The Lipkin–Meshkov–Glick model with 14 fermions: bounds from sums of squares

14 fermions occupy two 14-fold levels a distance 40 apart, in the multiplet of largest quasi-spin. They have the pair-scattering term −(S₊² + S₋²)/2, an exchange term −2 (S_x² + S_y²) and a one-body mixing −4 S_x. On the 15 states of S = 7, with [S_x, S_y] = iS_z,
H = −3 S_x² − S_y² − 4 S_x + 40 S_z.
Bound the lowest eigenvalue E.

Bounds are rounded outwards (lower ones down, upper ones up). Gaps and percentages come from the printed numbers, unless stated otherwise.

A coherent state along the unit vector n has ⟨S_x²⟩ = 45.5 n_x² + 3.5, so ⟨H⟩ = −136.5 n_x² − 45.5 n_y² − 28 n_x + 280 n_z − 14. At n = (0.52, 0, −√0.7296), E ≤ −304.636. At the unrounded minimum the curvatures of ⟨H⟩/S are 18.165 and 33.735, so harmonic fluctuations would lower its −304.6369 by (√33.735 − √18.165)²/4, to −305.2345 (uncertified). With m the projection on the unrounded best n, the states m = 6 and 5 lie 25.9 and 53.5 above m = 7, and |⟨7|H|5⟩| ≈ 5.71. Mixing m ≥ 5 gives E ≤ −305.2597, m ≥ 3 gives E ≤ −305.3574 and m ≥ −1 gives E ≤ −305.3785.

Berezin–Lieb. H is an integral over coherent-state projectors, which resolve the identity, of a function found by S_x → 8 n_x and S_x² → 8·8.5 n_x² − 4. So E is at least that function's minimum on the sphere. The function is −204 n_x² − 68 n_y² − 32 n_x + 320 n_z + 16. Adding 226.44 (n² − 1) and completing squares, E ≥ 16 − 226.44 − 16²/22.44 − 160²/226.44 ≥ −334.903.

Real squares. Adding 3.43 times the Casimir S_x² + S_y² + S_z² = 56 gives H + 192.08 = 0.43 S_x² + 2.43 S_y² + 3.43 S_z² − 4 S_x + 40 S_z. Completing each square, E ≥ −192.08 − 2²/0.43 − 20²/3.43 ≥ −318.001. Equality would need the sharp values S_x ≈ 4.65, S_y = 0 and S_z ≈ −5.83, against ΔS_x ΔS_y ≥ |⟨S_z⟩|/2 ≈ 2.915.

Complex squares are positive too, and bring in the commutators:
A = 0.25 S_x − 0.34 iS_y − 0.795, A†A = 0.0625 S_x² + 0.1156 S_y² − 0.3975 S_x + 0.085 S_z + 0.632025,
B = 3.25 S_z − 2.41 iS_y + 19.83, B†B = 5.8081 S_y² + 10.5625 S_z² − 7.8325 S_x + 128.895 S_z + 393.2289.
With 3.25 times the Casimir,
H + 182 = 0.25 S_x² + 2.25 S_y² + 3.25 S_z² − 4 S_x + 40 S_z = A†A/0.25 + B†B/3.25 + r S_y² − 0.795²/0.25 − 19.83²/3.25,
where r = 2.25 − 0.34²/0.25 − 2.41²/3.25 ≈ 0.00049 > 0. So E ≥ −182 − 0.795²/0.25 − 19.83²/3.25 ≥ −305.522.

Diagonalization gives E ≤ −305.378732, which is about 0.742 below the best coherent state's −304.6369. Gaps are shares of that 0.742. The ground state's unrounded moments give ⟨A†A/0.25⟩ ≈ 0.050, ⟨B†B/3.25⟩ ≈ 0.092 and ⟨r S_y²⟩ ≈ 0.0012. The harmonic estimate is too high by 19%. The best sums of squares of polynomials of degree d in the spin give these bounds, beside the (uncertified) moments of their dual solutions. Each row has its own certificate, which isn't printed, so d = 1 can beat the rounded squares above.
d | operators | E ≥ | gap | ⟨S_x²⟩ | ⟨S_y²⟩ | ⟨S_z²⟩ | ⟨S_x⟩ | ⟨S_z⟩ | time
1 | 4 | −305.515694 | 18% | 15.11 | 2.22 | 38.67 | 3.30 | −6.12 | 20 ms
2 | 9 | −305.378798 | 0.0089% | 15.40 | 2.43 | 38.18 | 3.38 | −6.08 | 60 ms
exact | – | −305.378733 | – | 15.40 | 2.43 | 38.18 | 3.39 | −6.08 | –

For other spins, with the linear terms multiplied by S/7, the energy, that scale and each method's gap are below. The row S = 7 uses the figures above, and the others unrounded ones.
S | E ≤ | scale | Berezin–Lieb | real squares | d = 1 | d = 2
7/2 | −79.517 | 0.477 | 3334% | 1244% | 127% | ≤0.01%
7 | −305.378 | 0.742 | 3979% | 1701% | 18% | 0.0089%
14 | −1197.679 | 1.18 | 4843% | 2222% | 5.7% | ≤0.01%
28 | −4745.010 | 2.06 | 5428% | 2581% | 2.4% | ≤0.01%